Sums of squares for a spin-½ chain of period two with XYY, XZX and Z terms

Each cell n ∈ ℤ has two spins ½, with Pauli matrices (Xₙ, Yₙ, Zₙ) and (X′ₙ, Y′ₙ, Z′ₙ), and

H = Σₙ [XₙY′ₙYₙ₊₁ − 0.75 XₙZ′ₙXₙ₊₁ − 0.5 Zₙ].

Bound the ground-state energy per cell, e, by writing H as a constant plus squares.

Bounds are rounded outwards (lower ones down, upper ones up), but values after ≈ are rounded to the nearest. Gaps come from the printed numbers.

Term by term, e ≥ −2.25. Anticommuting terms do better: (X₁Y′₁Y₂ − 0.75X₂Z′₂X₃ − 0.5Z₂)² = 1.8125, so e ≥ −√1.8125 ≥ −1.347.

A square A†A has a nonnegative mean, and a Pauli string's lies in [−1, 1]. Write ≃ for equality once summed over translates.
A = 11 − 4Z₂ + 7X₁Y′₁Y₂ + X₂Y′₂Y₃ − 6X₂Z′₂X₃ has A†A = 223 − 88Z₂ − 12X′₂Z₃ + 154X₁Y′₁Y₂ + 22X₂Y′₂Y₃ − 132X₂Z′₂X₃ ≃ 223 − 88Z₁ − 12X′₁Z₂ + 176X₁Y′₁Y₂ − 132X₁Z′₁X₂.
The summand of H is then ≃ (1/176) A†A − 223/176 + (3/44) X′₁Z₂, so e ≥ −223/176 − 3/44 = −235/176 ≈ −1.3352.

A better choice:
B = 9 − 4Z₂ + 5X₁Y′₁Y₂ + 2X₂Y′₂Y₃ − 5X₂Z′₂X₃ has B†B = 151 − 72Z₂ − 20X′₂Z₃ + 90X₁Y′₁Y₂ + 36X₂Y′₂Y₃ − 90X₂Z′₂X₃ ≃ 151 − 72Z₁ − 20X′₁Z₂ + 126X₁Y′₁Y₂ − 90X₁Z′₁X₂.
C = 9 + 5X′₁Z₂ + 2X₁Y′₁Y₂ + 2X₂Y′₂Y₃ − 5X₂Z′₂X₃ has C†C = 139 + 90X′₁Z₂ − 20X′₂Z₃ + 36X₁Y′₁Y₂ + 20X₁Z′₁X₂ + 36X₂Y′₂Y₃ − 90X₂Z′₂X₃ ≃ 139 + 70X′₁Z₂ + 72X₁Y′₁Y₂ − 70X₁Z′₁X₂.
The summand of H is then ≃ 0.00684 B†B + 0.0019 C†C − 1.29694 − 0.00752 Z₁ + 0.0038 X′₁Z₂ + 0.00136 X₁Y′₁Y₂ − 0.0014 X₁Z′₁X₂, so e ≥ −1.29694 − 0.00752 − 0.0038 − 0.00136 − 0.0014 = −1.31102.

Matrix-product states of bond dimension χ give e ≤ −1.2920 (χ = 2) and −1.29298 (χ = 4 to 32). From its unrounded means, the best has ⟨B†B⟩ = 1.22 and ⟨C†C⟩ = 1.8. With their weights these contribute 0.0083 + 0.0034 = 0.0117 to its excess of about 0.0180 over −1.31102, and the leftover strings the rest. The best product state found has −0.83333, which puts the correlation energy at about 0.45965. Gaps to −1.29298 below are fractions of that.

A semidefinite program finds the best squares built from all strings, of limited length, in a window of sites (ordered 1, 1′, 2, …), with leftover terms of H bounded by their size:

most factors | most sites spanned | window | strings | e ≥ | gap | time
1 | 1 | 4 | 13 | −2.25 | 208% | 0.01 s
1 | 1 | 12 | 37 | −2.25 | 208% | 0.01 s
2 | 2 | 4 | 40 | −1.791 | 108% | 0.01 s
2 | 2 | 10 | 112 | −1.431 | 30% | 0.03 s
2 | 3 | 6 | 100 | −1.402 | 24% | 0.04 s
3 | 3 | 4 | 112 | −1.791 | 108% | 0.03 s
3 | 3 | 6 | 208 | −1.2991 | 1.3% | 0.08 s
2 | 3 | 10 | 184 | −1.402 | 24% | 0.05 s
3 | 3 | 8 | 304 | −1.29348 | 0.11% | 0.1 s
3 | 3 | 12 | 496 | −1.29317 | 0.041% | 0.3 s
3 | 4 | 6 | 397 | −1.2972 | 0.92% | 0.2 s
4 | 4 | 6 | 640 | −1.2972 | 0.92% | 0.7 s
4 | 4 | 8 | 1024 | −1.29321 | 0.050% | 2 s

So −1.29317 ≤ e ≤ −1.29298. The lower bound comes from the row (3, 3, 12), by a separate certificate that is not printed. The row (3, 3, 12) falls from −1.29317 to −1.2950 when the squares may not use XₙY′ₙYₙ₊₁ anywhere, −1.2948 without the identity, −1.2941 without XₙZ′ₙXₙ₊₁, −1.29370 without XₙY′ₙXₙ₊₁, −1.29363 without XₙZ′ₙYₙ₊₁, −1.29348 without Zₙ, −1.29341 without X′ₙZₙ₊₁ and −1.29323 without X′ₙ. Other strings, which it uses no more than these, were not tested.

uncertified mean | best row's optimum | trial state
XₙY′ₙYₙ₊₁ | −0.547 | −0.546
XₙZ′ₙXₙ₊₁ | 0.694 | 0.695
Zₙ | 0.451 | 0.452
X′ₙZₙ₊₁ | −0.703 | −0.704